The octupole polarizability of a harmonic well with a Lorentzian bump, in three dimensions

One particle moves in the 3D continuum with H = −½∇² + V and V = r²/2 + 11/(r² + 4). The positive function ψ = (1 + r²/4) exp(−r²/2) solves Hψ = Eψ with E = 7/2, and so is the ground state. For W = r³ P₃(cos θ), bound α = 2⟨Wψ|(H − E)⁻¹|Wψ⟩/⟨ψ|ψ⟩ from both sides, using only averages in ψ. Bounds are rounded outwards. Widths are taken from the printed bounds; other table entries, intermediate steps and diagnostics use unrounded values.

As an exception, percentages come from the printed numbers.

The density ψ² has ⟨r⁴⟩ = 3585/508, ⟨r⁶⟩ = 32235/1016 and ⟨r⁸⟩ = 361935/2032. With u = rψ′/ψ, ⟨u²r⁴⟩ = 233415/2032, ⟨u²r⁶⟩ = 3274425/4064 and ⟨u²r⁸⟩ = 52837785/8128, and by parts ⟨2urᵏ⟩ = −(k + 3)⟨rᵏ⟩. The angular factor Y = P₃(cos θ) has mean square 1/7, and −r²∇²Y = 12Y.

For a trial response Fψ, the energy above E is ½⟨|∇F|²⟩, so Hylleraas's principle reads α ≥ ⟨4FW − |∇F|²⟩. With F = f(r)Y this is (1/7)⟨4fr³ − f′² − 12f²/r²⟩. The best multiple of r³ gives Kirkwood's α ≥ (1/7)×(32235/508)²/(75285/508) = 471245/121412 ≈ 3.881. Adding r⁵ gives the matrix [75285/508, 870345/1016; 870345/1016, 13391595/2032] and source v = (32235/508, 361935/1016), so f = 0.4654 r³ − 0.006441 r⁵ and α ≥ (1/7)×27.2376 ≈ 3.8910.

From above, take any flow J that carries the induced charge, −∇·(ψ²J) = 2ψ²W. Then ⟨4FW − |∇F|²⟩ = ⟨|J|² − |J − ∇F|²⟩, so α ≤ ⟨|J|²⟩ (Thomson's principle), with no need for a gap. For J = aY r̂ + br∇Y, any a(r) fixes 12b = 2r⁴ + ra′ + (2 + 2u)a, and α ≤ (1/7)⟨a² + 12b²⟩. A purely angular flow gives α ≤ (1/21)⟨r⁸⟩ = 17235/2032 ≈ 8.482. For a = cr², the bound is (1/84)[361935/508 − 2×(161175/508)c + Bc²], with B = 4×(233415/2032) − 28×(3585/508) = 133035/508. At c = 1535/1267 it is α ≤ 2513905/643636 ≈ 3.906. Two terms have B = [133035/508, 1533735/1016; 1533735/1016, 22435245/2032] and the source 5v, so a = 1.329 r² − 0.02040 r⁴ and α ≤ 3.8942.

With n terms on each side (powers 3, 5, 7, 9, … in f, and one lower in a):
n | ms | α ≥ | α ≤ | width/α
1 | 2 | 3.881 | 3.906 | 0.64%
2 | 6 | 3.8910 | 3.8942 | 0.082%
3 | 9 | 3.89203 | 3.89258 | 0.014%
4 | 18 | 3.89216 | 3.89228 | 0.0031%
6 | 42 | 3.8921880 | 3.8921957 | 0.00020%
8 | 81 | 3.89218933 | 3.89219004 | 1.8×10⁻⁵%
12 | 220 | 3.892189437 | 3.892189450 | 3.3×10⁻⁷%

Before rounding, the width is exactly ⟨|J − ∇F|²⟩. The flow accounts for 55% of it at n = 1 and 63% at n = 2. Kirkwood's value, 471245/121412, is 0.28% too low. Read backwards with the last row, Unsöld's α ≤ 2⟨W²⟩/Δ limits the gap Δ from E to this channel's spectrum to at most 2.330.